A ring of 20 squares around 1/4 of a flux quantum

· · · · A ·
· · · B C D
· E F G ○ H
I J K ○ ○ L
M N O P Q R
S T · · · ·

A flux f = 1/4 threads the hole ○, and the lettered unit squares are field-free, with Neumann walls. Bound the lowest eigenvalue λ₁ of the continuum magnetic Laplacian.

Bounds, including those on the difference between two levels, are rounded outwards (lower ones down, upper ones up). Gaps and that difference come from the printed bounds.

For an upper bound, let ψ have constant modulus, and let its phase change only across the strips from the hole to the outside: H, L, P and Q of length 1; AC and BG of length 2; EFG and IJK of length 3. They cross at right angles in G, and add like resistors, to Σ1/length = 17/3, so λ₁ ≤ (π/2)²/(20×17/3) ≤ 0.0218.

From below, split ψ into its means on the squares and a remainder, which costs at least π². That gives 1/λ₁ ≤ 1/a + 1/π², where a is the lowest level of the squares' graph Laplacian, with the phase π/2 on OP. Less 0.0104, that matrix has these Gaussian pivots:

square | neighbours | diagonal | pivot
A | C | 0.9896 | 0.990
B | C G | 1.9896 | 1.990
C | A B D | 2.9896 | 1.476
D | C H | 1.9896 | 1.312
E | F J | 1.9896 | 1.990
F | E G K | 2.9896 | 2.487
G | B F | 1.9896 | 0.825
H | D L | 1.9896 | 1.146
I | J M | 1.9896 | 1.990
J | E I K N | 3.9896 | 2.830
K | F J O | 2.9896 | 1.774
L | H R | 1.9896 | 1.106
M | I N S | 2.9896 | 2.367
N | J M O T | 3.9896 | 2.864
O | K N P | 2.9896 | 1.792
P | O Q | 1.9896 | 1.431
Q | P R | 1.9896 | 1.291
R | L Q | 1.9896 | 0.300
S | M T | 1.9896 | 1.355
T | N S | 1.9896 | 0.0014

All 20 are positive, so a > 0.0104 and λ₁ ≥ 0.0103. On Crouzeix–Raviart triangles of diameter h:

h | edges | Liu's bound | linear Ritz | gap/Ritz | time
1 | 136 | 0.0117 | 0.0149 | 21% | 20 ms
1/2 | 512 | 0.0125 | 0.0139 | 10% | 50 ms
1/4 | 1984 | 0.01289 | 0.01340 | 3.8% | 80 ms
1/8 | 7808 | 0.01304 | 0.01325 | 1.6% | 0.4 s

Given Liu's bound on a higher level, Lehmann–Goerisch with quartic elements encloses two.

f | graph bound | given | λ₁ | λ₂ | strips' bound
1/12 | 0.00119 | λ₃ ≥ 0.319 | 0.001521 to 0.001522 | 0.1529 to 0.1530 | π²/4080 ≤ 0.00242
1/6 | 0.00476 | λ₃ ≥ 0.325 | 0.006000 to 0.006001 | 0.1412 to 0.1413 | π²/1020 ≤ 0.00968
1/4 | 0.0103 | λ₃ ≥ 0.333 | 0.01313 to 0.01314 | 0.1253 to 0.1254 | 3π²/1360 ≤ 0.0218
1/3 | 0.0177 | λ₃ ≥ 0.341 | 0.02220 to 0.02221 | 0.1085 to 0.1086 | π²/255 ≤ 0.0388
5/12 | 0.0252 | λ₃ ≥ 0.345 | 0.03130 to 0.03131 | 0.09414 to 0.09415 | 5π²/816 ≤ 0.0605
1/2 | 0.0290 | λ₃ ≥ 0.347 | 0.03574 to 0.03575 | 0.08786 to 0.08787 | 3π²/340 ≤ 0.0871

At f = 1/2 they avoid crossing by 0.0521 to 0.0522, and the lower quartic state has these probabilities, in percent and uncertified:

  ·   ·   ·   · 2.3   ·
  ·   ·   · 3.7 2.2 1.0
  · 7.5 6.4 5.0   ○ 0.2
8.6 7.8 6.8   ○   ○ 0.1
8.8 8.2 6.6 4.2 2.0 0.8
9.1 8.7   ·   ·   ·   ·